Ground-state bootstrap of a soft mode with three components

On the whole of ℝ³, with ħ = 1, H = ½(p_x² + p_y² + p_z²) + V and
  V = −0.25(x² + y² + z²) + 0.25(x² + y² + z²)².
Bound the ground energy E₀ on both sides.

Bounds, including derived ones, are rounded outwards (lower ones down, upper ones up). Widths, growth factors and percentages come from the printed numbers, and keep two significant digits.

Expanded, V = 0.25x⁴ + 0.5x²y² + 0.5x²z² + 0.25y⁴ + 0.5y²z² + 0.25z⁴ − 0.25x² − 0.25y² − 0.25z². The ground state is invariant under z → −z, y → −y, x → −x, (y, z) → (z, y) and (x, y) → (y, x). The partial derivatives of V are
  V_x = x³ + xy² + xz² − 0.5x
  V_y = x²y + y³ + yz² − 0.5y
  V_z = x²z + y²z + z³ − 0.5z
Stationarity, ⟨[H, O]⟩ = 0, gives
  O = xp_x: ⟨p_x²⟩ = ⟨x⁴⟩ + ⟨x²y²⟩ + ⟨x²z²⟩ − 0.5⟨x²⟩
So E₀ = ⟨ε⟩, with ε = 0.75x⁴ + 1.5x²y² + 1.5x²z² + 0.75y⁴ + 1.5y²z² + 0.75z⁴ − 0.5x² − 0.5y² − 0.5z².

Every state has ⟨O†O⟩ ≥ 0, and the ground state also has ⟨O†[H, O]⟩ ≥ 0, as O cannot lower its energy. For O = ∂_x + W, with a polynomial W, these are ⟨P⟩ ≥ 0 and ⟨N⟩ ≥ 0, where
  P = xV_x + W² − W_x, N = ½V_xx − 2WV_x + 0.5|∇W|², and likewise in the other variables.

From below:
  O = ∂_x + x: P₁ = x⁴ + x²y² + x²z² + 0.5x² − 1
  O = ∂_y + y: P₂ = x²y² + y⁴ + y²z² + 0.5y² − 1
  O = ∂_z + z: P₃ = x²z² + y²z² + z⁴ + 0.5z² − 1
  ε − 0.5P₁ − 0.5P₂ − 0.5P₃ = 0.25x⁴ + 0.5x²y² + 0.5x²z² + 0.25y⁴ + 0.5y²z² + 0.25z⁴ − 0.75x² − 0.75y² − 0.75z² + 1.5
This equals 0.93 + vᵀGv, where the positive pivots of G's Gaussian elimination show that it is a sum of squares:
  v = (x² + y² + z², 1), G = [0.25, −0.375; −0.375, 0.57], pivots ≈ 0.25, 0.0075
Hence E₀ ≥ 0.93.

From above:
  O = ∂_x + 1.6x: N₄ = −3.2x⁴ − 3.2x²y² − 3.2x²z² + 3.1x² + 0.5y² + 0.5z² + 1.03
  O = ∂_y + 1.6y: N₅ = −3.2x²y² − 3.2y⁴ − 3.2y²z² + 0.5x² + 3.1y² + 0.5z² + 1.03
  O = ∂_z + 1.6z: N₆ = −3.2x²z² − 3.2y²z² − 3.2z⁴ + 0.5x² + 0.5y² + 3.1z² + 1.03
  −ε − 0.3N₄ − 0.3N₅ − 0.3N₆ = 0.21x⁴ + 0.42x²y² + 0.42x²z² + 0.21y⁴ + 0.42y²z² + 0.21z⁴ − 0.73x² − 0.73y² − 0.73z² − 0.927
This equals −1.58 + vᵀGv:
  v = (x² + y² + z², 1), G = [0.21, −0.365; −0.365, 0.653], pivots ≈ 0.21, 0.019
Hence E₀ ≤ 1.58.

Give weight 1 to x, y and z and weight 2 to each momentum. Both conditions, for all O up to a total weight, and stationarity, for products of two such O, form a semidefinite program in the moments. Its least and greatest ⟨H⟩ bound E₀, and its duals are checked exactly. The width between the bounds is relative to the zero-point energy, E₀ − min V ≈ 1.27.

constraints | free moments | lower | upper | width | seconds
⟨V⟩ with position moments only | 3 | −0.0626 | none | — | 0.03
weight 2, without ⟨O†[H, O]⟩ ≥ 0 | 3 | 0.93 | none | — | 0.05
weight 2 (13 operators) | 3 | 0.93 | 1.57 | 0.50 | 0.08
weight 3 (32 operators) | 7 | 1.2053 | 1.260 | 0.043 | 0.2
weight 4 (71 operators) | 13 | 1.2083647 | 1.20924 | 6.9×10⁻⁴ | 0.4
weight 5 (140 operators) | 22 | 1.20836642 | 1.20836683 | 3.2×10⁻⁷ | 1
weight 6 (259 operators) | 36 | 1.20836645 | 1.20836646 | 7.9×10⁻⁹ | 2

Trial states give E₀ ≤ 1.220 (Hartree product) and E₀ ≤ 1.20836646 (24 oscillator states a variable). The bootstrap's upper bound passes the first at weight 4.

With constraints left out at weight 4, each bound's distance from the opposite end of the best interval, [1.20836645, 1.20836646], grows by the factor in brackets:

restriction | lower | upper
momenta appear in no product | 1.197 (×6500) | 1.57 (×410)
no O above weight 2 mixes variables | 1.179 (×17000) | 1.31 (×120)
⟨O†O⟩ only without momenta | 0.84 (×2.1×10⁵) | 1.233 (×28)
⟨O†[H, O]⟩ ≥ 0 only to weight 3, stationarity kept | 1.2053 (×1700) | 1.260 (×59)
⟨O†O⟩ only to weight 3 | 1.2063 (×1200) | 1.2177 (×11)

The same constraints bound other means. The further columns are uncertified.

mean of | certified at weight 4 | a loose optimum at weight 2, without ⟨O†[H, O]⟩ ≥ 0 | Hartree product state
x² | [0.4207, 0.4219] | 0.5000 | 0.42
x²y² | [0.16352, 0.16374] | 0.083 | 0.17
x⁴ | [0.49064, 0.49112] | 0.5833 | 0.47
p_x² | [0.60734, 0.60764] | 0.50 | 0.61

The loose optimum has ⟨x⁴⟩/⟨x²⟩² = 2.33, while the true ratio is in [2.756, 2.775]. O = x − 0.05x³ − 0.05xy² − 0.05xz² has zero mean, ⟨O[H, O]⟩ ≤ 0.4061 and ⟨O²⟩ ≥ 0.3441, so E₁ − E₀ ≤ 1.181 (diagonalization gives 1.175). A Gaussian with variances 0.4, 0.4 and 0.4 gives E₀ ≤ 1.2375, above the best upper bound by 2.3% of the zero-point energy.